Temple's bound with a proved gap for a C₈H₈ non-Kekulé diradical with one triangle in the Hubbard model

The molecule is C₈H₈, with the SMILES [CH2]C([CH2])=CC=C1C=C1. Its eight carbons, numbered in that order, have one π orbital each, and the eight bonds are 1–2–3, 4–5–6–7–8, 2–4 and 6–8. The Hamiltonian is H = −t Σ hᵢⱼ + U Σ nᵢ↑nᵢ↓, where hᵢⱼ = Σσ (c†ᵢσ cⱼσ + h.c.) hops along a bond. Here t = 1 and U = 0.5, so energies are in units of t.

With eight π electrons and total spin 0, this finite lattice model has 1,764 multiplets, with energies E₀ ≤ E₁ ≤ …. We bound E₀ from both sides, using only products of the Hamiltonian with vectors.

Bounds are rounded outwards: lower ones (including Temple's ρ) down, and upper ones (the mean energies) up. Differences and percentages come from the printed numbers.

Temple's inequality says that a state with mean energy m and variance σ² gives E₀ ≥ m − σ²/(ρ − m), provided that m < ρ ≤ E₁. It follows from ⟨(H − E₀)(H − ρ)⟩ ≥ 0. A Ritz value for E₁ is an upper bound, so it can't serve as ρ. But the repulsion is positive, so no level Eⱼ falls as U grows, and at U = 0 all are known. The Hückel levels are −2.2430, −1.7928, −0.8048, 0, 0.4354, 1, 1.4573 and 1.9478. Listing their occupations from the lowest up, the free singlets begin:

level | occupations | energy
E₀ | 2222 | −9.6812
E₁ | 22211 | −9.2458
E₂ | 22202 | −8.8104
E₃ | 222101 | −8.6812
E₄ | 22121 | −8.4410
E₅ | 222011 | −8.2458
E₆ | 2221001 | −8.2239
E₇ | 22112 | −8.0056

The free E₁ gives ρ = −9.246, but at U = 0.5 the best trial state has m = −8.629211, which is above it. So start from E₇ ≥ −8.006 and raise U in steps, with the start and the steps planned from the numerical low spectrum up to the final U. Eⱼ ≥ x means that at most j levels lie below x, so finding i of them in a window under x leaves at most j − i below the window, there and at all larger U. Residuals verify each value to 10⁻⁴ (0.01 s in all, without the planning).

U | known | eigenvalues found below that | conclusion
0.1 | E₇ ≥ −8.006 | −8.0242, −8.0376 | E₅ ≥ −8.038
0.15 | E₅ ≥ −8.038 | −8.1005 | E₄ ≥ −8.101
0.3 | E₄ ≥ −8.101 | −8.1584, −8.1815 | E₂ ≥ −8.182
0.5 | E₂ ≥ −8.182 | −8.2773 | E₁ ≥ −8.278

So ρ = −8.278 is valid at U = 0.5, whereas such a chain from E₄ or E₅ is estimated to end near −8.66 or −8.56. The trial states are Lanczos vectors grown from the free ground singlet, which has Σ⟨nᵢ↑nᵢ↓⟩ = 2×0.5408 + 0.2518 + 0.1879 + 0.2747 + 0.1368 + 2×0.1225 = 2.1778, and so m ≈ −9.6812 + 0.5×2.1778. The tridiagonal matrix begins with −8.59, −3.24, −3.91, −1.26, 0.10 on its diagonal and 0.40, 1.88, 2.58, 4.18 beside it. Lehmann's bound is Temple's for the vector of the same Krylov space that makes it highest. Widths are shares of the 0.0372 that m gains in all.

Lanczos steps | m ≥ E₀ | σ² | ρ − m | Temple | width | Lehmann | width
0 | −8.592 | 0.159 | 0.314 | −9.10 | 1366% | −9.10 | 1366%
1 | −8.6217 | 0.0192 | 0.3437 | −8.678 | 151% | −8.672 | 135%
2 | −8.626 | 0.00774 | 0.348 | −8.649 | 62% | −8.642 | 43%
3 | −8.6278 | 0.00411 | 0.3498 | −8.640 | 33% | −8.6341 | 17%
4 | −8.6285 | 0.00186 | 0.3505 | −8.6339 | 15% | −8.6313 | 7.5%
6 | −8.629078 | 0.000605 | 0.351078 | −8.6309 | 4.9% | −8.62981 | 2.0%
8 | −8.629194 | 0.000084 | 0.351194 | −8.62944 | 0.66% | −8.62933 | 0.37%
10 | −8.629211 | 0.000012 | 0.351211 | −8.629246 | 0.094% | −8.629232 | 0.056%

Taking E₀ ≈ −8.629211, after one step the upper bound is off by 0.0075 and Temple's by 0.049. The inequality allows the admixed states to sit at ρ, 0.351 above E₀, while their typical excitation energy σ²/(m − E₀) is 0.0192/0.0075 ≈ 2.6. Temple's last bound is −8.629246, and Lehmann's best gives −8.629232 ≤ E₀ ≤ −8.629211. This singlet is nondegenerate, with the next at least 0.351211 higher.